Which solvable potential comes closest to a donor with a Gaussian central cell?

In the continuum in three dimensions, H = −½∇² + V(r) in atomic units, with V(r) = −1/r − 2e^(−0.25r²). With n radial nodes, bound the levels (n = 1, ℓ = 0), (n = 0, ℓ = 2), (n = 1, ℓ = 1) and (n = 2, ℓ = 0) by pointwise comparison with solvable potentials. Errors, in brackets, are relative to the binding energy.

Bounds are rounded outwards (lower ones down, upper ones up). Errors and the gap come from the printed numbers.

Let U be V plus the centrifugal term. If U − W ≥ c everywhere, min–max puts each level above c plus W's level, and U − W ≤ c puts it below. Each c is proved in interval arithmetic, for rounded parameters. Only some of the forms tried are listed. On each side the last is the best, leaving aside any that barely improves on a simpler one. Errors are measured from the middle of the node count's interval.

For n = 1, ℓ = 0, U = −1/r − 2e^(−0.25r²), and a validated node count gives −0.4187 < E < −0.4186.
- The Pöschl–Teller form, W = ½[α²s(s − 1)/sinh²(αr) − α²b(b + 1) sech²(αr)], has the level ½[−α²(b − s − 2n)²] if b > s + 2n. With α = 0.68, s = 0.68 and b = 3.73: W = −0.05030912/sinh²(0.68r) − 4.07903848 sech²(0.68r) and U − W ≥ −0.3035, tightest at r ≈ 0.22 and 2.4. Adding ½[−(0.68·1.05)²] ≈ −0.2549 gives E ≥ −0.559 (34%).
- Pöschl–Teller, with α = 0.52, s = 1 and b = 4.34: W = −3.13334112 sech²(0.52r) and U − W ≤ 0.003, tightest at r ≈ 1.8 and ∞. Adding ½[−(0.52·1.34)²] ≈ −0.2428 gives E ≤ −0.239 (43%).
- The Kratzer form, W = ½[s(s − 1)/r² − b/r], has the level ½[−b²/(2n + 2s)²]. With s = 1.64 and b = 6.48: W = 0.5248/r² − 3.24/r and U − W ≤ 0.5038, tightest at r ≈ 0.49 and 3.5. Adding ½[−(6.48/5.28)²] ≈ −0.7531 gives E ≤ −0.249 (41%).
The gap is 74%. This is how far the two best curves lie from U:
r | 0.31 | 1.6 | 2.5 | 3.6 | 5.1
probability inside r | 2% | 15% | 48% | 85% | 98%
Pöschl–Teller, below | 0.144 | 0.147 | 0.001 | 0.069 | 0.120
Kratzer, above | 0.691 | 0.363 | 0.111 | 0.0004 | 0.088

For n = 0, ℓ = 2, U = −1/r − 2e^(−0.25r²) + 3/r², and a validated node count gives −0.1119 < E < −0.1118.
- Pöschl–Teller, with α = 0.63, s = 2.92 and b = 3.43: W = 1.11259008/sinh²(0.63r) − 3.015427905 sech²(0.63r) and U − W ≥ −0.0809, tightest at r ≈ 2.1 and 6.6. Adding ½[−(0.63·0.51)²] ≈ −0.0516 gives E ≥ −0.133 (19%).
- The Morse form, W = ½[α²b²(e^(−2α(r − s)) − 2e^(−α(r − s)))], has the level ½[−α²(b − n − ½)²] if b > n + ½, on the whole line, which only lowers it. With α = 1.3, s = 1.69 and b = 0.736: W = 0.45773312[e^(−2.6(r − 1.69)) − 2e^(−1.3(r − 1.69))] and U − W ≥ −0.0812, tightest at r ≈ 2.2 and 6.6. Adding ½[−(1.3·0.236)²] ≈ −0.0471 gives E ≥ −0.129 (15%).
- Coulomb, with s = 3 and b = 2: W = 3/r² − 1/r and U − W ≤ 0, tightest at r = ∞. Adding ½[−(2/6)²] ≈ −0.0556 gives E ≤ −0.055 (51%).
- Pöschl–Teller, with α = 0.58, s = 3 and b = 3.74: W = 1.0092/sinh²(0.58r) − 2.98178232 sech²(0.58r) and U − W ≤ 0.0035, tightest at r ≈ 2.8. Adding ½[−(0.58·0.74)²] ≈ −0.0921 gives E ≤ −0.088 (21%).

For n = 1, ℓ = 1, U = −1/r − 2e^(−0.25r²) + 1/r², and a validated node count gives −0.1017 < E < −0.1016.
- Pöschl–Teller, with α = 0.53, s = 1.74 and b = 3.87: W = 0.18084342/sinh²(0.53r) − 2.647047105 sech²(0.53r) and U − W ≥ −0.1223, tightest at r ≈ 0.93 and 5.9. Adding ½[−(0.53·0.13)²] ≈ −0.0024 gives E ≥ −0.125 (23%).
- Coulomb, with s = 2 and b = 2: W = 1/r² − 1/r and U − W ≤ 0, tightest at r = ∞. Adding ½[−(2/6)²] ≈ −0.0556 gives E ≤ −0.055 (46%).

For n = 2, ℓ = 0, U = −1/r − 2e^(−0.25r²), and a validated node count gives −0.09454 < E < −0.09453.
- Pöschl–Teller, with α = 0.54, s = 0.61 and b = 4.77: W = −0.03468582/sinh²(0.54r) − 4.01283882 sech²(0.54r) and U − W ≥ −0.14226, tightest at r ≈ 0.24 and 5.9. Adding ½[−(0.54·0.16)²] ≈ −0.00373 gives E ≥ −0.1460 (54%).
- Coulomb, with s = 1 and b = 2: W = −1/r and U − W ≤ 0, tightest at r = ∞. Adding ½[−(2/6)²] ≈ −0.05556 gives E ≤ −0.0555 (41%).

By these comparisons, the step from (n = 1, ℓ = 0) up to (n = 0, ℓ = 2) is between 0.12 and 0.48, which proves their order.